Testing a local energy checked on a grid for a linear rotor in an axial field

(a) A linear rotor has H = L² + V with V = −cos θ + cos²θ − 4 cos³θ, in units of its rotational constant. E₀ is its lowest energy with L_z = 2. Writing ψ = f(θ) sin²θ e^(2iϕ) turns H into −∇² + V on f, where ∇²f = f″ + 5f′ cot θ, with weight sin⁵θ, and V gains the constant 6. With c = cos θ ∈ [−1, 1] and the constant 6 included, V = −4c³ + c² − c + 6. Let C be the least value of Hξ/ξ at c = −1/2, 0 and 1/2, where ξ > 0 stands for f and has −ξ′/ξ = (1/2 − 2c²) sin θ. Prove or refute the claim E₀ ≥ C.
(b) As in (a), with V = −cos θ + cos²θ − 6 cos³θ (which becomes −6c³ + c² − c + 6) and −ξ′/ξ = (1/2) sin θ.
(c) As in (a), with V = −cos θ + cos²θ − 10 cos³θ (which becomes −10c³ + c² − c + 6) and −ξ′/ξ = (1/2) sin θ.

Bounds are rounded outwards (lower ones down, upper ones up). Gaps and percentages come from the rounded numbers as printed.

(a) The local energy is −4c³ + c² − c + 6 + (7c − 16c³) − (−4c⁶ + 6c⁴ − 9c²/4 + 1/4) = 4c⁶ − 6c⁴ − 20c³ + 13c²/4 + 6c + 23/4, with the values
  c = −1/2: 1/16 − 3/8 + 5/2 + 13/16 − 3 + 23/4 = 23/4
  c = 0: 23/4
  c = 1/2: 1/16 − 3/8 − 5/2 + 13/16 + 3 + 23/4 = 27/4
so C = 23/4 = 5.75. But as c → 1 it tends to 4 − 6 − 20 + 13/4 + 6 + 23/4 = −7, which is lower, so Barta's inequality with ξ does not give C.

For real W(θ), integrating ‖f′ + Wf‖² by parts gives H = A†A + U, with A = d/dθ + W and U = V + div W − W², where div W = W′ + 5W cot θ. As A†A ≥ 0, E₀ ≥ inf U, and a number lies under U if the difference can be written with no negative term. With W = (bc² + a) sin θ, U = b²c⁶ + (2ab − b²)c⁴ + (8b − 4)c³ + (a² − 2ab + 1)c² + (6a − 2b − 1)c + 6 − a², and inf U is largest near a = 0.275 and b = 0.378. For W = (2c²/5 + 3/10) sin θ,
  div W = 16c³/5 + c and W² = −4c⁶/25 − 2c⁴/25 + 3c²/20 + 9/100
  U = 4c⁶/25 + 2c⁴/25 − 4c³/5 + 17c²/20 + 591/100
  U − 59/10 = c²(1 − c)²[(4/25)(c + 1)² + 2/5] + 29c²/100 + 1/100 ≥ 0
so E₀ ≥ 59/10 = 5.9. That exceeds C, so the claim is true here.

Upper bound. The mean energy of any trial state is at least E₀. Take f = 1 + c/3, so that f′ = −(1/3) sin θ. Averaging over the normalized measure, ⟨cⁿ⁺²⟩/⟨cⁿ⟩ = (n + 1)/(n + 7) and odd moments vanish, so ⟨c²⟩ = 1/7 and ⟨c⁴⟩ = 1/21. Then
  norm = ⟨c²/9 + 2c/3 + 1⟩ = 1/63 + 1 = 64/63
  kinetic = ⟨−c²/9 + 1/9⟩ = −1/63 + 1/9 = 2/21
  potential = ⟨−4c⁵/9 − 23c⁴/9 − 31c³/9 + c² + 3c + 6⟩ = −23/189 + 1/7 + 6 = 1138/189
and E₀ ≤ (2/21 + 1138/189)/(64/63) = 289/48 < 6.021.

So 5.900 ≤ E₀ ≤ 6.021, a gap of 1.2% of the height above the bottom of the well (10.0). Numerically (uncertified) E₀ ≈ 6.0163. On the same scale the lower bound misses it by 1.2%, and the upper by 0.047%. C = 5.75 lies below the numerical E₀ by 2.7% of that scale.

(b) The local energy is −6c³ + c² − c + 6 + 3c − (1/4 − c²/4) = −6c³ + 5c²/4 + 2c + 23/4, with the values
  c = −1/2: 3/4 + 5/16 − 1 + 23/4 = 93/16
  c = 0: 23/4
  c = 1/2: −3/4 + 5/16 + 1 + 23/4 = 101/16
so C = 23/4 = 5.75. But as c → 1 it tends to −6 + 5/4 + 2 + 23/4 = 3, which is lower, so Barta's inequality with ξ does not give C.

With W = (bc² + a) sin θ, U = b²c⁶ + (2ab − b²)c⁴ + (8b − 6)c³ + (a² − 2ab + 1)c² + (6a − 2b − 1)c + 6 − a², and inf U is largest near a = 0.363 and b = 0.628. For W = (7c²/10 + 2/5) sin θ,
  div W = 28c³/5 + c and W² = −49c⁶/100 − 7c⁴/100 + 2c²/5 + 4/25
  U = 49c⁶/100 + 7c⁴/100 − 2c³/5 + 3c²/5 + 146/25
  U − 146/25 = 49c⁶/100 + 7c⁴/100 − 2c³/5 + 3c²/5 = (1/15)c²(c − 3)² + 49c⁶/100 + c⁴/300 ≥ 0
so E₀ ≥ 146/25 = 5.84. That exceeds C, so the claim is true here.

Upper bound. Take f = 1 + c/2, so that f′ = −(1/2) sin θ. Averaging over the normalized measure, ⟨cⁿ⁺²⟩/⟨cⁿ⟩ = (n + 1)/(n + 7) and odd moments vanish, so ⟨c²⟩ = 1/7 and ⟨c⁴⟩ = 1/21. Then
  norm = ⟨c²/4 + c + 1⟩ = 1/28 + 1 = 29/28
  kinetic = ⟨−c²/4 + 1/4⟩ = −1/28 + 1/4 = 3/14
  potential = ⟨−3c⁵/2 − 23c⁴/4 − 21c³/4 + 3c²/2 + 5c + 6⟩ = −23/84 + 3/14 + 6 = 499/84
and E₀ ≤ (3/14 + 499/84)/(29/28) = 517/87 < 5.943.

So 5.840 ≤ E₀ ≤ 5.943, a gap of 0.87% of the height above the bottom of the well (11.9). Numerically (uncertified) E₀ ≈ 5.9313. On the same scale the lower bound misses it by 0.77%, and the upper by 0.098%. C = 5.75 lies below the numerical E₀ by 1.5% of that scale.

(c) The local energy is −10c³ + c² − c + 6 + 3c − (1/4 − c²/4) = −10c³ + 5c²/4 + 2c + 23/4, with the values
  c = −1/2: 5/4 + 5/16 − 1 + 23/4 = 101/16
  c = 0: 23/4
  c = 1/2: −5/4 + 5/16 + 1 + 23/4 = 93/16
so C = 23/4 = 5.75. But as c → 1 it tends to −10 + 5/4 + 2 + 23/4 = −1, which is lower, so Barta's inequality with ξ does not give C.

Take f = 1 + 2c/3, so that f′ = −(2/3) sin θ. Averaging over the normalized measure, ⟨cⁿ⁺²⟩/⟨cⁿ⟩ = (n + 1)/(n + 7) and odd moments vanish, so ⟨c²⟩ = 1/7 and ⟨c⁴⟩ = 1/21. Then
  norm = ⟨4c²/9 + 4c/3 + 1⟩ = 4/63 + 1 = 67/63
  kinetic = ⟨−4c²/9 + 4/9⟩ = −4/63 + 4/9 = 8/21
  potential = ⟨−40c⁵/9 − 116c⁴/9 − 82c³/9 + 7c²/3 + 7c + 6⟩ = −116/189 + 1/3 + 6 = 1081/189
and E₀ ≤ (8/21 + 1081/189)/(67/63) = 1153/201 < 5.737. That is less than C, so the claim is false.

A valid lower bound. With W = ac sin θ, U = a²c⁴ − 10c³ + (−a² + 7a + 1)c² − c + 6 − a, and inf U is largest near a = 1.42. For W = (3c/2) sin θ,
  div W = 21c²/2 − 3/2 and W² = 9c²/4 − 9c⁴/4
  U = 9c⁴/4 − 10c³ + 37c²/4 − c + 9/2
  U − 13/3 = 9c⁴/4 − 10c³ + 37c²/4 − c + 1/6 = (3/2)(c − 1/3)² + c²(1 − c)(31/4 − 9c/4) ≥ 0
so E₀ ≥ 13/3 > 4.333.

So 4.333 ≤ E₀ ≤ 5.737, a gap of 8.9% of the height above the bottom of the well (15.7). Numerically (uncertified) E₀ ≈ 5.6854. On the same scale the lower bound misses it by 8.6%, and the upper by 0.33%. C = 5.75 lies above the numerical E₀ by 0.41% of that scale.